Weighted clusters for a Kitaev–Heisenberg-type model on the honeycomb lattice, K = (1, 1, 1, 1), J = 1

Spins 1/2 with Pauli matrices σ = (X, Y, Z) sit on the infinite honeycomb lattice. Its 2D cell has six sites (A1, A2, B1, B2, C1, C2), and A2(1,0) is A2 shifted by (1,0) cells. Each cell's nine bonds form four symmetry classes:
class 1, K₁ = 1: x-bond A1–A2(1,0); y-bond A1–A2 (making chains)
class 2, K₂ = 1: x-bonds B1–C1(1,0), B2–C2(−1,0); y-bonds B1–C1, B2–C2 (making chains)
class 3, K₃ = 1: z-bonds A1–B1, A2–B2(0,1) (making dimers)
class 4, K₄ = 1: z-bond C1–C2 (making dimers)
H = Σ K σᵞᵢσᵞⱼ + J Σ σᵢ·σⱼ counts each bond once, with J = 1. Here γ is the bond's own axis. Bound the ground-state energy per site, e.

Bounds are rounded outwards (lower ones down, upper ones up). Unless stated otherwise, gaps and percentages come from the printed numbers.

Let k₁, k₂, k₃, k₄ be the means of ⟨σᵞσᵞ⟩ over each class and c₁, c₂, c₃, c₄ those of ⟨σ·σ⟩ over each class. Then e = (1/3)k₁ + (2/3)k₂ + (1/3)k₃ + (1/6)k₄ + (1/3)c₁ + (2/3)c₂ + (1/3)c₃ + (1/6)c₄. A symmetry that permutes the bonds' axes permutes X, Y and Z with them, by a rotation that includes time reversal if the permutation is odd. One bond is diagonal in Bell states, with levels −4, 0, 2, 2. Term by term, e ≥ −(3/2) × 4 = −6.0000.

Any state bounds e from above. These repeat a unit along the given cell vectors, perhaps with commuting or disjoint gates on top, so that interval arithmetic can evaluate them on the infinite lattice.
optimized unit | repeated by | e ≤
six unentangled spins | (1,0) (0,1) | −2 + 10⁻⁶
six spins with 9 commuting gates exp(−iθSᶻSᶻ), one a bond, in local axes | (1,0) (0,1) | −2.7732
one 14-site and one 10-site cluster | (4,0) (1,−1) | −2.6978
one 12-site cluster joined by three 4-site gates | (2,0) (1,−1) | −2.8714

For Anderson's cluster bound, spread one cell's total couplings, 2 for k₁, 4 for k₂, 2 for k₃, 1 for k₄, 2 for c₁, 4 for c₂, 2 for c₃ and 1 for c₄, over the matching terms in a cluster, to make an operator W. Averaged over its symmetry copies, ⟨W⟩ = 6e in the ground state, so e ≥ λ/6 for its lowest eigenvalue λ. The weights can be tuned, and other terms added with weights that cancel over equivalent places, since neither changes that average. These are four of 28 clusters tried with tuned weights, each the best trade-off of bound and simplicity in its size range, except IV, picked as a weaker contrast:
I, A1 with two of its three neighbours and four further sites: A1, A2, A2(1,0), B2(0,1), B2(1,1), C2(0,1), C1(0,1)
II, a class-2 bond with its four neighbours and three further sites: B1, C1(1,0), C2(1,0), A1, B1(1,0), C1, A1(1,0), A2(1,0), A2
III, B1 with its three neighbours and seven further sites: B1, A1, C1, C1(1,0), C2, C2(1,0), B2(1,0), A2, A2(1,0), B1(1,0), B1(−1,0)
IV, a hexagon with three of its six neighbours and two further sites: A1, A2, A1(−1,0), B1(−1,0), C1, B1, B2(0,1), C1(1,0), C1(−1,0), C2(1,0), C2(−1,0)

The table has certified lower bounds on e, with the number of free weights in brackets. The gap is from a row's best bound to the best trial state's energy, relative to that energy's magnitude, 2.8714.
cluster | sites | bonds by class | equal weights | tuned weights | added pair terms | added four-site terms | gap | seconds
I | 7 | 2+2+2+1 | −3.4562 | none free | −3.4529 (1) | none free | 20% | <0.1
II | 9 | 3+3+2+1 | −3.3860 | −3.1999 (10) | −3.1385 (57) | not run | 9.3% | 2
III | 11 | 2+6+1+2 | −3.3354 | −3.1217 (4) | −3.0839 (23) | not run | 7.4% | 3
IV | 11 | 2+4+3+2 | −3.3244 | −3.3207 (4) | −3.2760 (18) | not run | 14% | 3
On III, tuned weights close 46% of the gap from −3.3354 and added pair terms 8.1%. The 9 sites of II beat the 11 of IV by 0.1375.

Number the sites of III from 1 to 11. Each row's terms share its weight evenly.
for | terms | equal weight | mean in a ground state of that W | tuned weight
k₁ | 2–8, 2–9 | 2 | −0.496 | 2
k₂ | 1–3, 1–4 | 4/3 | −0.334 | 3.3
k₂ | 3–11, 4–10 | 4/3 | −0.815 | 0.7
k₂ | 5–7, 6–7 | 4/3 | −0.666 | 0
k₃ | 1–2 | 2 | −0.686 | 2
k₄ | 3–5, 4–6 | 1 | −0.339 | 1
c₁ | 2–8, 2–9 | 2 | −1.264 | 2
c₂ | 1–3, 1–4 | 4/3 | −0.851 | 2.8
c₂ | 3–11, 4–10 | 4/3 | −2.345 | 1.1
c₂ | 5–7, 6–7 | 4/3 | −1.913 | 0.1
c₃ | 1–2 | 2 | −2.196 | 2
c₄ | 3–5, 4–6 | 1 | −1.159 | 1
Equal weights let c₂ be −2.345 on 3–11 but −0.851 on the equivalent 1–3. Tuning gives these two terms the weights 0.55 and 1.4, and both means become −1.506 in a mixture of the tuned W's lowest states. With these rounded weights, interval Cholesky factorization proves W ≥ −18.7306, so e ≥ −3.1218. The table's −3.1217 comes from a separate certificate, with the weights tuned to seven decimals.

That optimum still tells apart operators that the lattice makes equivalent. Added terms equalize the sets (a), (b) and (c) in turn, each the best of up to four tried, using six of the 19 further free weights.
set | added terms | mean just before its turn | weight
(a) | X₁X₆, Y₁Y₅ | 0.329 | −0.86
(a) | X₃X₇, Y₄Y₇ | 0.309 | −0.21
(a) | X₅X₁₁, Y₆Y₁₀ | 0.440 | 1.07
(b) | X₁X₅, Y₁Y₆ | 0.255 | −1.06
(b) | X₄X₇, Y₃Y₇ | 0.326 | 0.18
(b) | X₆X₁₀, Y₅Y₁₁ | 0.422 | 0.88
(c) | Z₁Z₅, Z₁Z₆ | 0.233 | −0.64
(c) | Z₃Z₇, Z₄Z₇ | 0.273 | −0.02
(c) | Z₆Z₁₀, Z₅Z₁₁ | 0.438 | 0.66
The twelve earlier weights are now 2, 3.06, 0.78, 0.16, 2, 1, 2, 2.81, 1.21, −0.02, 2, 1. With this rounding, W ≥ −18.5531, so e ≥ −3.0922, a gain of 0.0296. With unrounded weights, the three steps bring 17%, 27% and 56% of the gain. The table's −3.0839 comes from a separate certificate, with all 23 free weights tuned to seven decimals.

The best lower bound is the table's entry for III with added pair terms, whose certificate isn't printed. So −3.0839 ≤ e ≤ −2.8714, which is 0.8714 to 1.0839 below the unentangled state's −2. Diagonalizing 12 sites with periods (2,0) (1,−1) gives an uncertified −3.0866, which the lower bound rules out for the infinite lattice.
uncertified mean | optimum of cluster III | best trial state | difference × coefficient in e
k₁ | −0.5581 | −0.5289 | 0.0097
k₂ | −0.5190 | −0.5285 | −0.0063
k₃ | −0.5135 | −0.3940 | 0.0398
k₄ | −0.4923 | −0.4002 | 0.0154
c₁ | −1.6079 | −1.4100 | 0.0660
c₂ | −1.5042 | −1.4094 | 0.0632
c₃ | −1.5329 | −1.4642 | 0.0229
c₄ | −1.4930 | −1.4824 | 0.0018
The last column adds up to 0.2125, which is cluster III's gap.

Retuning cluster III, without added terms, at other values of J gives these bounds, beside some of its uncertified means:
J | e ≥ | c₁ | c₂ | c₃ | c₄
0.25 | −1.3883 | −1.56 | −1.47 | −1.57 | −1.61
0.5 | −1.9636 | −1.58 | −1.49 | −1.57 | −1.59
0.75 | −2.5419 | −1.60 | −1.50 | −1.57 | −1.57
1.25 | −3.7021 | −1.61 | −1.51 | −1.56 | −1.55
1.5 | −4.2830 | −1.61 | −1.51 | −1.56 | −1.55
2 | −5.4456 | −1.62 | −1.52 | −1.55 | −1.53
Used as a trial state at another J, the original ground state has energy e + ((1/3)c₁ + (2/3)c₂ + (1/3)c₃ + (1/6)c₄)(J − 1), which can't be below that row's bound. Since e ≤ −2.8714, J = 2 gives (1/3)c₁ + (2/3)c₂ + (1/3)c₃ + (1/6)c₄ ≥ (−5.4456 + 2.8714)/1 ≥ −2.575 and J = 0.25 gives (1/3)c₁ + (2/3)c₂ + (1/3)c₃ + (1/6)c₄ ≤ (−1.3883 + 2.8714)/(−0.75) ≤ −1.977.